Relaxation rate of a birth–death process with inflow

A count n = 0, 1, 2, … rises by one at rate b(n) = 2 (inflow) and falls by one at rate d(n) = n + 2n²/(n² + 9) (decay + sigmoidal predation). Bound the generator's gap Δ, with no cut-off on n.

Bounds are rounded outwards (lower ones down, upper ones up), and the constant B in Hardy's inequality is rounded up. Percentages come from the printed bounds.

For any observable f, the differences f(n+1) − f(n) decay under a tridiagonal matrix whose row n is −d(n), a(n) = b(n) + d(n+1), −b(n+1). Constants drop out, so its lowest level is Δ. A positive trial vector with successive ratios v(n) gives Chen's Barta-type bound Δ ≥ inf κ(n), κ = a(n) − d(n)/v(n−1) − b(n+1)v(n).
With v = 1, κ = (n⁴ + 2n³ + 19n² + 54n + 108)/[(n² + 9)(n² + 2n + 10)], and runs 1.2, 92/65, 18/13, 1.28, 1.19, 96/85, …. Its infimum is the limit n → ∞, so Δ ≥ 1.
With v = 51/50, κ = (25n⁵ + 1324n⁴ + 3023n³ + 24206n² + 70182n + 133110)/[1275(n² + 9)(n² + 2n + 10)], and runs 1.16, 1.40, 1.40, 1.32, 1.25, 1.22, …. Its least value is at n = 0, so Δ ≥ 29/25.

From π(n+1)/π(n) = b(n)/d(n+1), the equilibrium π runs 0.20, 0.34, 0.26, 0.13, 0.049, 0.015, 0.0040, …, with median 1. Hardy's inequality gives Δ ≥ 1/(4B), where B is the largest product of a tail's probability and the resistance Σ1/(πb) between it and the median. From the unrounded π, the largest on each side are 1/b(0) = 1/2 for n = 0 and 0.1989 × 3.406 for n ≥ 3. So Δ ≥ 1/(4 × 0.678) ≥ 0.368.

To force κ ≥ x, take p(n) = b(n+1)v(n) from the pivots p(n) = a(n) − x − b(n)d(n)/p(n−1):
n | b | d | a | p at x = 1.32, rounded down | at 1.33, up
0 | 2 | 0 | 3.2 | 1.88 | 1.87
1 | 2 | 1.2 | 60/13 | 2.018 | 2.002
2 | 2 | 34/13 | 6 | 2.087 | 2.058
3 | 2 | 4 | 7.28 | 2.126 | 2.063
4 | 2 | 5.28 | 144/17 | 2.183 | 2.022
5 | 2 | 110/17 | 9.6 | 2.351 | 1.87
6 | 2 | 7.6 | 310/29 | 2.904 | 1.232
7 | 2 | 252/29 | 858/73 | – | −3.683
As p(6) ≥ (4/3)b(7), continue with v = 4/3. Then κ(7 + j) − 1.32 ≥ (75j⁵ + 2629j⁴ + 37995j³ + 279445j² + 1045800j + 1587136)/[300(j² + 16j + 73)(j² + 14j + 58)] ≥ 0, so Δ ≥ 1.32. The pivot −3.683 shows that a finite block has a level at or below 1.33, so Δ ≤ 1.33.

The same two tests, with x optimized:
pivots kept | tail v | Δ ≥ | Δ ≤ | width over the best upper bound | seconds
2 | 21/20 | 1.271 | 2.21 | 71% | 0.2
3 | 21/20 | 1.3164 | 1.75 | 33% | 0.2
5 | 21/20 | 1.32543 | 1.400 | 5.6% | 0.2
7 | 21/20 | 1.32580 | 1.3337 | 0.60% | 0.2
9 | 21/20 | 1.32589 | 1.32637 | 0.036% | 0.2
10 | 21/20 | 1.32590 | 1.32600 | 0.0075% | 0.2
12 | 21/20 | 1.32590 | 1.32591 | <0.001% | 0.2

So 1.32590 ≤ Δ ≤ 1.32591, a width of under 0.001% of the upper bound. Hardy reaches 28% of that bound, and v = 51/50 reaches 87%. The test function n has ⟨b⟩/Var n ≈ 2.00/1.51, about 1.00 times that bound (uncertified).